Temple's inequality for a quadratic-plus-quartic potential in four dimensions

(a) A particle in four dimensions has H = −∇² + V with V = 9r⁴ + r² (ħ²/2m = 1). E₀ is its lowest energy with angular momentum ℓ = 3. Enclose E₀ from the mean and variance of H in simple states, with a proved bound on the next level.
(b) As in (a), with V = 9r⁴ + 2r².
(c) As in (a), with V = 9r⁴ + 4r².

Bounds are rounded outwards (lower ones down, upper ones up), and energy variances are rounded up. Gaps and percentages come from the rounded numbers as printed.

(a) Writing ψ = r³Yf(r), with Y a spherical harmonic, makes f a radial function in 10 dimensions, with ∇²f = f″ + 9f′/r and weight r⁹.

Let E₁ be the next level in this sector. The harmonic potential V₀ = 25r² has levels eₙ = 5(4n + 10). Since
  V − V₀ + 16 = 9r⁴ − 24r² + 16 = 9(r² − 4/3)² ≥ 0
min–max gives E₁ ≥ 70 − 16 = 54.

If E₁ ≥ ρ, then (H − E₀)(H − ρ) ≥ 0, so a state of mean energy η < ρ and variance σ² gives Temple's bounds η − σ²/(ρ − η) ≤ E₀ ≤ η. Take ρ = 54.

For f = φ = e^(−5r²/2), (H − 50)f = (9r⁴ − 24r²)φ. Averaging over the normalized φ², ⟨rⁿ⁺²⟩/⟨rⁿ⟩ = (n + 10)/10, so ⟨r²⟩ = 1, ⟨r⁴⟩ = 6/5, ⟨r⁶⟩ = 42/25 and ⟨r⁸⟩ = 336/125. Then
  (f, (H − 50)f) = ⟨9r⁴ − 24r²⟩ = 54/5 − 24 = −66/5
  ‖(H − 50)f‖² = ⟨81r⁸ − 432r⁶ + 576r⁴⟩ = 27216/125 − 18144/25 + 3456/5 = 22896/125
so η = 50 − 66/5 = 184/5 and σ² = 22896/125 − (66/5)² = 1116/125. Thus E₀ ≥ 184/5 − (1116/125)/(54 − 184/5) = 39002/1075 > 36.280.

For f = (1 + 3r²/2)φ with φ = e^(−3r²), (H − 37)f = (27r⁶/2 − 87r⁴/2 + 71r²/2 − 7)φ. Averaging over the normalized φ², ⟨rⁿ⁺²⟩/⟨rⁿ⟩ = (n + 10)/12, so ⟨r²⟩ = 5/6, ⟨r⁴⟩ = 5/6, ⟨r⁶⟩ = 35/36, ⟨r⁸⟩ = 35/27, ⟨r¹⁰⟩ = 35/18 and ⟨r¹²⟩ = 175/54. Then
  ‖f‖² = ⟨9r⁴/4 + 3r² + 1⟩ = 15/8 + 5/2 + 1 = 43/8
  (f, (H − 37)f) = ⟨81r⁸/4 − 207r⁶/4 + 39r⁴/4 + 25r² − 7⟩ = 105/4 − 805/16 + 65/8 + 125/6 − 7 = −101/48
  ‖(H − 37)f‖² = ⟨729r¹²/4 − 2349r¹⁰/2 + 11403r⁸/4 − 6555r⁶/2 + 7477r⁴/4 − 497r² + 49⟩ = 4725/8 − 9135/4 + 44345/12 − 76475/24 + 37385/24 − 2485/6 + 49 = 67/8
so η = 37 + (−101/48)/(43/8) = 9445/258 and σ² = (67/8)/(43/8) − (101/258)² < 1.41. Thus E₀ ≥ 9445/258 − 1.41/(54 − 9445/258) > 36.527.

So 36.527 ≤ E₀ ≤ 36.609, a gap of 0.22% of the height above the bottom of the well. Numerically (uncertified) E₀ ≈ 36.5775. On the same scale the lower bounds 36.280 and 36.527 miss it by 0.81% and 0.14%, and the upper bounds 36.800 and 36.609 by 0.61% and 0.086%. Weinstein's η − σ, which is first order in σ, gives only E₀ ≥ 35.421 for the last state.

(b) The harmonic potential V₀ = 25r² has levels eₙ = 5(4n + 10). Since
  V − V₀ + 59/4 = 9r⁴ − 23r² + 59/4 = 9(r² − 23/18)² + 1/18 ≥ 0
min–max gives E₁ ≥ 70 − 59/4 = 221/4.

Take ρ = 221/4.

For f = φ = e^(−5r²/2), (H − 50)f = (9r⁴ − 23r²)φ. Averaging over the normalized φ², ⟨rⁿ⁺²⟩/⟨rⁿ⟩ = (n + 10)/10, so ⟨r²⟩ = 1, ⟨r⁴⟩ = 6/5, ⟨r⁶⟩ = 42/25 and ⟨r⁸⟩ = 336/125. Then
  (f, (H − 50)f) = ⟨9r⁴ − 23r²⟩ = 54/5 − 23 = −61/5
  ‖(H − 50)f‖² = ⟨81r⁸ − 414r⁶ + 529r⁴⟩ = 27216/125 − 17388/25 + 3174/5 = 19626/125
so η = 50 − 61/5 = 189/5 and σ² = 19626/125 − (61/5)² = 1021/125. Thus E₀ ≥ 189/5 − (1021/125)/(221/4 − 189/5) = 325721/8725 > 37.331.

For f = (1 + 3r²/2)φ with φ = e^(−3r²), (H − 38)f = (27r⁶/2 − 42r⁴ + 35r² − 8)φ. Averaging over the normalized φ², ⟨rⁿ⁺²⟩/⟨rⁿ⟩ = (n + 10)/12, so ⟨r²⟩ = 5/6, ⟨r⁴⟩ = 5/6, ⟨r⁶⟩ = 35/36, ⟨r⁸⟩ = 35/27, ⟨r¹⁰⟩ = 35/18 and ⟨r¹²⟩ = 175/54. Then
  ‖f‖² = ⟨9r⁴/4 + 3r² + 1⟩ = 15/8 + 5/2 + 1 = 43/8
  (f, (H − 38)f) = ⟨81r⁸/4 − 99r⁶/2 + 21r⁴/2 + 23r² − 8⟩ = 105/4 − 385/8 + 35/4 + 115/6 − 8 = −47/24
  ‖(H − 38)f‖² = ⟨729r¹²/4 − 1134r¹⁰ + 2709r⁸ − 3156r⁶ + 1897r⁴ − 560r² + 64⟩ = 4725/8 − 2205 + 10535/3 − 9205/3 + 9485/6 − 1400/3 + 64 = 57/8
so η = 38 + (−47/24)/(43/8) = 4855/129 and σ² = (57/8)/(43/8) − (47/129)² < 1.2. Thus E₀ ≥ 4855/129 − 1.2/(221/4 − 4855/129) > 37.567.

So 37.567 ≤ E₀ ≤ 37.636, a gap of 0.18% of the height above the bottom of the well. Numerically (uncertified) E₀ ≈ 37.6162. On the same scale the lower bounds 37.331 and 37.567 miss it by 0.76% and 0.13%, and the upper bounds 37.800 and 37.636 by 0.49% and 0.053%. Weinstein's η − σ, which is first order in σ, gives only E₀ ≥ 36.540 for the last state.

(c) The harmonic potential V₀ = 25r² has levels eₙ = 5(4n + 10). Since
  V − V₀ + 49/4 = 9r⁴ − 21r² + 49/4 = 9(r² − 7/6)² ≥ 0
min–max gives E₁ ≥ 70 − 49/4 = 231/4.

Take ρ = 231/4.

For f = φ = e^(−5r²/2), (H − 50)f = (9r⁴ − 21r²)φ. Averaging over the normalized φ², ⟨rⁿ⁺²⟩/⟨rⁿ⟩ = (n + 10)/10, so ⟨r²⟩ = 1, ⟨r⁴⟩ = 6/5, ⟨r⁶⟩ = 42/25 and ⟨r⁸⟩ = 336/125. Then
  (f, (H − 50)f) = ⟨9r⁴ − 21r²⟩ = 54/5 − 21 = −51/5
  ‖(H − 50)f‖² = ⟨81r⁸ − 378r⁶ + 441r⁴⟩ = 27216/125 − 15876/25 + 2646/5 = 13986/125
so η = 50 − 51/5 = 199/5 and σ² = 13986/125 − (51/5)² = 981/125. Thus E₀ ≥ 199/5 − (981/125)/(231/4 − 199/5) = 353281/8975 > 39.36.

So 39.36 ≤ E₀ ≤ 39.80, a gap of 1.1% of the height above the bottom of the well. Numerically (uncertified) E₀ ≈ 39.648. On the same scale the lower bound misses it by 0.73%, and the upper by 0.38%. Weinstein's η − σ, which is first order in σ, gives only E₀ ≥ 36.99 for this state.